Two-sided bounds for a Dirac particle in the exponential well

In the continuum in three dimensions (ħ = c = 1, unit mass), the radial Dirac equations are G′ + κG/r = (1 + E − V)F and F′ − κF/r = (1 − E + V)G, with V = −1.6e^(−0.2r). Bound the lowest level above −1 for κ = −1 (1s1/2), κ = −2 (2p3/2) and κ = 1 (2p1/2). Errors are relative to the binding energy 1 − E.

Bounds are rounded outwards (lower ones down, upper ones up). Errors come from the printed numbers.

Eliminating F shows that Q = ∫[(G′ + κG/r)²/(1 + E − V) + (1 − E + V)G²] dr vanishes on an eigenfunction. Its denominator is positive for E > −1, as V ≤ 0. Completing the square with any guess y(r) for −F/G gives Q ≥ ∫(1 + y²)(L − E)G² dr, where L = V + (1 − y² + y′ − 2κy/r)/(1 + y²). So E ≥ inf L. Since Q falls as E rises, any G with Q < 0 at a trial energy under 1 puts a level below it (Talman's minimax). Averages are taken in G². From a simple start, and with coefficients from convex optimization, each step adds the term that does best and can be rounded and proved in interval arithmetic, with near ties going to the shorter formula. A few of the others, picked by rank, are compared with it, using unrounded and uncertified optima. The tables give L at a few radii, the lower bound's error, and the time to round and prove it. Errors are measured from the middle of a validated node count's interval.

Take κ = −1 (1s1/2).
1. With y = 0.3, L = V + (0.91 + 0.6/r)/1.09 ≥ 0.016, tightest at r ≈ 1.5.
2. Adding r e^(−0.1r) removes 96% of the error. That gain would be 98% as large with e^(−0.2r) and 35% with 1/(0.5 + r). With y = 0.04 + 0.1736r e^(−0.1r), y′ + 2y/r = 0.08/r + 0.01736(30 − r)e^(−0.1r) and L ≥ 0.1305, tightest at r ≈ 1.1 and 3.6.
3. Adding r/√(25 + r²) removes 83% of the error. That gain would be 90% as large with e^(−2r) and 45% with r/(0.01 + r²). With y = 0.0133 + 0.388r e^(−0.1r) − 0.8794r/√(25 + r²), y′ + 2y/r = 0.0266/r + 0.0388(30 − r)e^(−0.1r) − 0.8794(75 + 2r²)/(25 + r²)^(3/2) and L ≥ 0.13397, tightest at r ≈ 1.1 and 3.3.
4. Adding r/√(0.25 + r²) removes 71% of the error. That gain would be 89% as large with e^(−2r) and 34% with r/(5 + r). With y = 0.0005 + 0.388r e^(−0.1r) − 0.88r/√(25 + r²) + 0.01277r/√(0.25 + r²), y′ + 2y/r = 0.001/r + 0.0388(30 − r)e^(−0.1r) − 0.88(75 + 2r²)/(25 + r²)^(3/2) + 0.02554(3 + 8r²)/(1 + 4r²)^(3/2) and L ≥ 0.13449, tightest at r ≈ 0.84 and 3.1.
A node count gives 0.1347045 < E < 0.1347046.
step | L(0.4) | L(1.1) | L(1.9) | L(3.1) | L(5) | error | time
1 | 0.734 | 0.051 | 0.030 | 0.152 | 0.356 | 14% | 20 ms
2 | 0.1864 | 0.1306 | 0.1334 | 0.1312 | 0.1369 | 0.49% | 90 ms
3 | 0.1458 | 0.13398 | 0.13405 | 0.13401 | 0.13710 | 0.085% | 0.3 s
4 | 0.13584 | 0.13458 | 0.13455 | 0.13450 | 0.13770 | 0.025% | 0.4 s
G = r e^(−0.7r) has ⟨V⟩ = −343/320 ≈ −1.07187 and ⟨0.7²/(1.152 − V)⟩ ≈ 0.22301, whose sum is below −0.848, so E ≤ 0.152 (2.0%). G = r e^(−1.02√(r² + 4)) has ⟨V⟩ ≈ −1.08982231 and ⟨(1.02r/√(4 + r²))²/(1.134784 − V)⟩ ≈ 0.22460530, whose sum is below −0.865216, so E ≤ 0.134784 (0.0092%). The Schrödinger equation gives about 0.14468, rest mass included, which these bounds exclude even without the node count.

Take κ = −2 (2p3/2).
1. With y = 0.35, L = V + (0.8775 + 1.4/r)/1.1225 ≥ 0.31, tightest at r ≈ 2.5.
2. Adding r e^(−0.1r) removes 98% of the error. That gain would be 99% as large with r/√(25 + r²). With y = 0.03 + 0.1474r e^(−0.1r), y′ + 4y/r = 0.12/r + 0.01474(50 − r)e^(−0.1r) and L ≥ 0.385, tightest at r ≈ 3.8.
3. Adding r/√(25 + r²) removes 58% of the error. That gain would be 78% as large with r e^(−r). With y = 0.01 + 0.31r e^(−0.1r) − 0.6635r/√(25 + r²), y′ + 4y/r = 0.04/r + 0.031(50 − r)e^(−0.1r) − 0.6635(125 + 4r²)/(25 + r²)^(3/2) and L ≥ 0.38589, tightest at r ≈ 2.0, 4.4 and 99.
A node count gives 0.386541 < E < 0.386542.
step | L(1) | L(1.9) | L(2.9) | L(4.3) | L(6) | error | time
1 | 0.719 | 0.344 | 0.316 | 0.395 | 0.508 | 12% | 20 ms
2 | 0.3915 | 0.3856 | 0.3858 | 0.3855 | 0.3954 | 0.25% | 80 ms
3 | 0.38944 | 0.38592 | 0.38621 | 0.38593 | 0.39035 | 0.11% | 0.2 s
G = r² e^(−0.79r) has ⟨V⟩ ≈ −0.881669 and ⟨0.79²/(1.3953 − V)⟩ ≈ 0.276886, whose sum is below −0.6047, so E ≤ 0.3953 (1.4%). G = r² e^(−1.15√(r² + 9)) has ⟨V⟩ ≈ −0.8971972 and ⟨(1.15r/√(9 + r²))²/(1.38678 − V)⟩ ≈ 0.2839702, whose sum is below −0.61322, so E ≤ 0.38678 (0.039%).

Take κ = 1 (2p1/2).
1. With y = −1.04/r + 0.24, y′ − 2y/r = 3.12/r² − 0.48/r and L ≥ 0.267, tightest at r ≈ 2.4.
2. Adding e^(−0.2r) removes 99% of the error. That gain would be 99% as large with r e^(−0.1r). With y = −1.0175/r + 0.667 − 0.7194e^(−0.2r), y′ − 2y/r = 3.0525/r² − 1.334/r + 0.14388(10 + r)e^(−0.2r)/r and L ≥ 0.34811, tightest at r ≈ 1.8 and 4.1.
3. Adding e^(−2r) removes 61% of the error. That gain would be 90% as large with r/√(1 + r²). With y = −1.006/r + 0.668 − 0.729e^(−0.2r) − 0.075e^(−2r), y′ − 2y/r = 3.018/r² − 1.336/r + 0.1458(10 + r)e^(−0.2r)/r + 0.15(1 + r)e^(−2r)/r and L ≥ 0.3487, tightest at r ≈ 2.0 and 4.0.
A node count gives 0.349074 < E < 0.349075.
step | L(0.6) | L(1.6) | L(2.7) | L(4) | L(6) | error | time
1 | 0.636 | 0.337 | 0.271 | 0.355 | 0.516 | 13% | 90 ms
2 | 0.3625 | 0.34830 | 0.34863 | 0.34812 | 0.35160 | 0.15% | 0.2 s
3 | 0.34933 | 0.34892 | 0.34895 | 0.34871 | 0.35181 | 0.058% | 0.3 s
G = r² e^(−0.82r) has ⟨V⟩ ≈ −0.900016 and ⟨(3/r − 0.82)²/(1.3573 − V)⟩ ≈ 0.257296, whose sum is below −0.6427, so E ≤ 0.3573 (1.3%). G = r² e^(−1.03√(r² + 4)) has ⟨V⟩ ≈ −0.9128202 and ⟨(3/r − 1.03r/√(4 + r²))²/(1.3492 − V)⟩ ≈ 0.2620160, whose sum is below −0.6508, so E ≤ 0.3492 (0.019%).

Without the node counts, the best bounds above put E(−2) − E(−1) between 0.2511 and 0.2523, and E(1) − E(−2) between −0.0381 and −0.0366, which fixes the sign of this spin–orbit splitting.